Sums of squares for a spin-½ chain with XIX, XZ and Z terms

Each site n ∈ ℤ has a spin ½, with Pauli matrices Xₙ, Yₙ, Zₙ, and

H = Σₙ [−XₙXₙ₊₂ + 2 XₙZₙ₊₁ − 0.5 Zₙ].

Bound the ground-state energy per site, e, by writing H as a constant plus squares.

Bounds are rounded outwards (lower ones down, upper ones up). Gaps come from the printed numbers.

Term by term, e ≥ −3.5. Anticommuting terms do better, with a term shared among its translates where that helps: (−X₁X₃ − 0.5Z₁)² = 1.25 and (X₁Z₂ + X₂Z₃)² = 2, so e ≥ −√1.25 − √2 ≥ −2.533.

A square A†A has a nonnegative mean, and a Pauli string's lies in [−1, 1]. Write ≃ for equality once summed over translates.
A = 5 + X₂ − Z₂ + 3X₁Z₂ + X₂Z₃ − 2X₂X₄ has A†A = 41 − 6X₁ + 10X₂ − 10Z₂ + 2Z₃ − 4X₄ + 30X₁Z₂ + 10X₂Z₃ − 4Z₃X₄ − 20X₂X₄ ≃ 41 − 8Z₁ + 40X₁Z₂ − 4Z₁X₂ − 20X₁X₃.
The summand of H is then ≃ 0.05 A†A − 2.05 − 0.1 Z₁ + 0.2 Z₁X₂, so e ≥ −2.05 − 0.1 − 0.2 = −2.35.

A better choice:
B = 12 + 2X₂ − 3Z₂ + 6X₁Z₂ + 4X₂Z₃ − 4X₂X₄ has B†B = 225 − 36X₁ + 48X₂ − 72Z₂ + 16Z₃ − 16X₄ + 144X₁Z₂ + 96X₂Z₃ − 32Z₃X₄ − 96X₂X₄ ≃ 225 − 4X₁ − 56Z₁ + 240X₁Z₂ − 32Z₁X₂ − 96X₁X₃.
C = 9 + 2X₂ − Z₂ + 3X₁Z₂ + 3Z₂X₃ − 5X₂X₄ has C†C = 129 − 6X₁ + 36X₂ − 18Z₂ − 6X₃ − 20X₄ + 54X₁Z₂ + 54Z₂X₃ + 18X₁X₃ − 90X₂X₄ ≃ 129 + 4X₁ − 18Z₁ + 54X₁Z₂ + 54Z₁X₂ − 72X₁X₃.
The summand of H is then ≃ 0.00744 B†B + 0.004 C†C − 2.19 + 0.01376 X₁ − 0.01136 Z₁ − 0.0016 X₁Z₂ + 0.02208 Z₁X₂ + 0.00224 X₁X₃, so e ≥ −2.24104, after subtracting the sizes of the leftover strings.

Matrix-product states of bond dimension χ give e ≤ −2.034 (χ = 2), −2.0493 (χ = 4) and −2.0495 (χ = 8 to 32). From its unrounded means, the best has ⟨B†B⟩ = 16.57 and ⟨C†C⟩ = 11. With their weights these contribute 0.123 + 0.044 = 0.167 to its excess of about 0.192 over −2.24104, and the leftover strings the rest. The best product state found has −1.9000, which puts the correlation energy at about 0.1495. Gaps to −2.0495 below are fractions of that.

A semidefinite program finds the best squares built from all strings, of limited length, in a window of sites, with leftover terms of H bounded by their size:

most factors | most sites spanned | window | strings | e ≥ | gap | time
1 | 1 | 4 | 13 | −3.030 | 656% | 0.01 s
1 | 1 | 12 | 37 | −3.028 | 655% | 0.02 s
2 | 2 | 4 | 40 | −2.156 | 71% | 0.02 s
2 | 2 | 10 | 112 | −2.073 | 16% | 0.3 s
2 | 3 | 6 | 100 | −2.078 | 19% | 0.2 s
3 | 3 | 4 | 112 | −2.156 | 71% | 0.1 s
3 | 3 | 6 | 208 | −2.076 | 18% | 2 s
2 | 3 | 10 | 184 | −2.0575 | 5.4% | 2 s

So −2.0575 ≤ e ≤ −2.0495. The lower bound comes from the row (2, 3, 10), by a separate certificate that is not printed. The row (2, 2, 10) falls from −2.073 to −2.106 when the squares may not use Yₙ anywhere, −2.103 without Xₙ, −2.100 without XₙYₙ₊₁, −2.086 without Zₙ, −2.081 without XₙXₙ₊₁, −2.080 without XₙZₙ₊₁, −2.078 without ZₙZₙ₊₁ and −2.076 without the identity. Other strings, which it uses no more than these, were not tested.

uncertified mean | best row's optimum | trial state
XₙXₙ₊₂ | 0.578 | 0.575
XₙZₙ₊₁ | −0.598 | −0.590
Zₙ | 0.567 | 0.590
Xₙ | −0.631 | −0.668
ZₙXₙ₊₁ | −0.581 | −0.583